Glauber dynamics of the Ising antiferromagnet in a field on the body-centred cubic lattice

Every site of the body-centred cubic lattice (each site has 8 neighbours) has a spin + or −. A configuration's weight has a factor 5/6 per bond with equal spins and 3 per +. At rate 1 each site is redrawn given the rest. Bound the generator's least nonzero decay rate Δ, for all large periodic systems whose sides are multiples of 6 cells.

All bounds and ranges are rounded outwards (lower limits down, upper ones up). The percentage width comes from the printed bounds.

Dobrushin's bound. A one-site difference between two coupled copies heals at rate 1. It spreads to a neighbour no faster than its influence, the total variation by which it changes that neighbour's law. So Δ ≥ 1 − Σ influence. Throughout, outside neighbours are treated as independent, even if shared or adjacent, which only adds cases. A site's law, as one neighbour (the partner) changes, with one row for each value of its odds:
other neighbours | odds +:− without the partner | P(+) if the partner is +, − | influence (decimals rounded up)
+++++++ | 78125:93312 | 390625/950497, 15625/31177 | 0.0903
++++++− | 3125:2592 | 15625/31177, 625/1057 | 0.0902
+++++−− | 125:72 | 625/1057, 25/37 | 0.0844
++++−−− | 5:2 | 25/37, 3/4 | 11/148
+++−−−− | 18:5 | 3/4, 108/133 | 33/532
++−−−−− | 648:125 | 108/133, 3888/4513 | 0.0495
+−−−−−− | 23328:3125 | 3888/4513, 139968/155593 | 0.0381
−−−−−−− | 839808:78125 | 139968/155593, 5038848/5429473 | 0.0285
With the largest influences rounded up, 1 − (8·0.0903) gives Δ ≥ 0.2776.

Pairs. Minus the generator is a sum H of projectors hₓ = 1 − (conditional average over site x), which commute unless adjacent, so H² ≥ H + Σ{h,h′} over bonds. Also {h,h′} ≥ −c(h + h′), with c the two sites' maximal correlation given the rest. The largest distinct values:
their odds without each other | joint weights | c²
78125:93312, 78125:93312 | [[6103515625,8748000000], [8748000000,8707129344]] | 0.00814
So the largest c equals the largest influence, and this gains nothing on Dobrushin.

The coefficient of h may depend on the other sites, which h leaves alone. An exact check shows {h,h′} + ah + a′h′ ≥ 0 with these a, listed by the site's odds without its partner, for partner +, −:
78125:93312 → 0.08, 0.099; 839808:78125 → 0.025, 0.08; 3125:2592 → 0.077, 0.107; 23328:3125 → 0.033, 0.088; 125:72 → 0.071, 0.11; 648:125 → 0.042, 0.096; 5:2 → 0.063, 0.108; 18:5 → 0.052, 0.103
Over its bonds, a site's a add up, for example, to 8·0.08 = 0.64 amid ++++++++; 0.099 + 7·0.077 = 0.638 amid +++++++−; 2·0.107 + 6·0.071 = 0.64 amid ++++++−−; 3·0.11 + 5·0.063 = 0.645 amid +++++−−−; 4·0.108 + 4·0.052 = 0.64 amid ++++−−−−; 3·0.042 + 5·0.103 = 0.641 amid +++−−−−−; 2·0.033 + 6·0.096 = 0.642 amid ++−−−−−−. The largest possible sum is 0.645, so Δ ≥ 0.355.

Clusters. A semidefinite program shares the products in H² among the bonds and the connected sets of k sites, so that each set's Σb{h,h′} + Σah is ≥ 0 for every boundary. Then Δ ≥ 1 − Σa, summed over the sets that contain a site.
k | shapes | boundary cases | Δ ≥ (each a constant) | Δ ≥ (each a depends on the neighbours) | unknowns in the latter | seconds
2 | 1 | 36 | 0.278 | 0.362 | 16 | 0.05
3 | 1 | 288 | 0.278 | 0.367 | 55 | 0.5
4 | 3 | 2758 | 0.283 | 0.368 | 129 | 32
Without the positive products of non-neighbours, k = 4 gives 0.367.

Upper bound. Δ ≤ ⟨H²⟩/⟨H⟩ for any test function. Take Σεₓuₓ, with u = 1, −1 on +, − and ε alternating in sign. With dₓ = hₓuₓ, the ratio is 1 + 2Σ_bonds Re(ε*ε′)⟨dd′⟩/Σ_sites |ε|²⟨d²⟩. Each average lies between its extremes over all boundary conditions of a surrounding patch:
patch | ⟨d²⟩ | ⟨dd′⟩ | Δ ≤
16 sites (0.09 s) | 0.709 to 0.967 | 0.0512 to 0.0841 | 0.577
20 sites (1 s) | 0.718 to 0.959 | 0.0526 to 0.0824 | 0.562
Per cell, the last is 1 + (−8·0.0526)/(0.959). So 0.368 ≤ Δ ≤ 0.562, a width of 35% of the upper bound.